Is there a gap in a qubit chain with the move 011 ↔ 100 ↔ 101?

Each site of an infinite chain has the states |0⟩, |1⟩, and H = Σhᵢ, where hᵢ acts on 3 consecutive sites as P₁ + P₂, with orthogonal projectors on
P₁: |011⟩ − 2|100⟩ − |101⟩
P₂: the span of |001⟩, |010⟩, |110⟩
Bound Δ, the infimum of the positive spectrum over all finite defects and domain walls between zero-energy states.

All bounds are rounded outwards (lower ones down, upper ones up). The percentage width comes from the printed bounds, as does the percentage after “at least”, which is rounded down.

Up to period 3, the repeating patterns on which no term acts are 0 and 1.

Upper bounds. H maps a finite defect in such patterns only to other shapes and positions of it, and any positive level among these is at least Δ (z is the Bloch phase per step, tried at ±1). A search of hundreds of defects for low levels gave this example:
- …111 0 111… reaches more than 1000 shapes. Keeping 3, 10, 40, 200, 1000 of them, always adding the narrowest neighbour (widths up to 3, 5, 7, 9, 11), and minimizing ⟨H²⟩/⟨H⟩, which ignores zero modes, gives Δ ≤ 1.00000, 1.00000, 1.00000, 1.00000, 1.00000, the last at z = 1.

On 4 sites, h₁+h₂ splits the strings on which it acts into connected classes:
0001 (and 1 more with this spectrum): 1
0010: 2
0011 0100 0101: [[7,−2,−1], [−2,10,2], [−1,2,7]]/6, eigenvalues 1 (×2), 2
0110 1000 1010: [[7,−2,−1], [−2,4,2], [−1,2,7]]/6, characteristic polynomial (x − 1)(3x² − 6x + 2), eigenvalues (3 − √3)/3, 1, (3 + √3)/3
0111 1001 1011 1100 1101: [[1,−2,−1,0,0], [−2,10,2,0,0], [−1,2,2,−2,−1], [0,0,−2,10,2], [0,0,−1,2,7]]/6, characteristic polynomial (x − 1)(36x⁴ − 144x³ + 161x² − 34x + 1), eigenvalues 0.0350, 0.228, 1, 1.77, …

On 5 sites, h₁+h₂+h₃ has these classes:
00001 (and 1 more with this spectrum): 1
00010: 2
00011 00100 00101: [[7,−2,−1], [−2,16,2], [−1,2,13]]/6, characteristic polynomial (x − 2)(6x² − 24x + 19), eigenvalues (12 − √30)/6, 2, (12 + √30)/6
00110 01000 01010: [[13,−2,−1], [−2,10,2], [−1,2,13]]/6, characteristic polynomial (x − 2)(3x² − 12x + 11), eigenvalues (6 − √3)/3, 2, (6 + √3)/3
the 16 strings connected to 00111: eigenvalues 0.0414, 0.251, 0.497, 1 (×3), …
01110 10010 10110 11000 11010: [[7,−2,−1,0,0], [−2,16,2,0,0], [−1,2,8,−2,−1], [0,0,−2,10,2], [0,0,−1,2,13]]/6, characteristic polynomial (x − 1)(36x⁴ − 288x³ + 833x² − 1028x + 456), eigenvalues 1, 1.16, 1.60, 2.40, …

A short certificate, checked exactly, is M = 0.14{h₁,h₂} + 0.86{h₂,h₃} + {h₁,h₃} + ΣᵢΣ_P aᵢ(P) Pᵢ ≥ 0, where h = ΣP:
projector | a₁, a₂, a₃ | 1 − Σa
P₁ | 0.8, 0.55, −1.2 | 0.85
P₂ | 0, 0.08, 0.07 | 0.85
The anticommutators have total weight 1 at each distance up to 2, as in H², and farther terms commute and have products ≥ 0. So the translates of M add up to at most H² − 0.85H, and Δ ≥ 0.85.

Lower bounds. Let εₘ be the least nonzero level of m consecutive terms with open ends. Terms more than 2 apart commute, so their products are ≥ 0, and ‖h‖ ≤ 1. Squaring the block and adding its translates, as Knabe did, then gives Δ ≥ (mεₘ − 2²)/(m − 2), which no length below makes positive. More flexibly, a semidefinite program makes Σᵢⱼhᵢhⱼ/(m − |i − j|) − γΣhᵢ/m + Y⊗1 − 1⊗Y ≥ 0 on the block, where Y acts on the excited states of m − 1 terms, within each class of strings that they connect. Over all translates Y cancels and only distant products are missing, so H² ≥ γH and Δ ≥ γ.
m | largest matrix | εₘ ≥ | in the class of | unknowns in Y | γ | seconds
3 | 16 | 0.0414 | 00111 | 30 | 0.988 | 0.06
4 | 37 | 0.0419 | 000111 | 166 | 0.999999 | 0.08
5 | 80 | 0.0419 | 0000111 | – | not run | 0.01
6 | 165 | 0.0419 | 00000111 | – | not run | 0.02
7 | 336 | 0.0419 | 000000111 | – | not run | 0.09

What mattered at m = 4. Each version of that inequality is limited by a worst block state (uncertified), whose products at distance 0, 1, … add up to about the best γ, in units of its energy. With Y = 0 it has 44, 51, 5, <1% of its energy on successive terms, whereas Y forces equal shares.
version | % of its energy in the leading parts of h | products by distance | γ
Y = 0 | P₁: 66, P₂: 34 | 1.000, −1.213, −0.034, 0.016 | none
no products beyond distance 2 | P₂: 100 | 1.000, ≈0, ≈0 | 0.999999
full | P₂: 100 | 1.000, ≈0, ≈0, ≈0 | 0.999999

So 0.999999 ≤ Δ ≤ 1.00000, a width of under 0.001% of the upper bound. The level ε₇ ≤ 0.0420, with 32, 58, 9, 1, <1, ≈0, ≈0% of its energy on successive terms, lies at least 95% below Δ: the ends put it inside the bulk gap.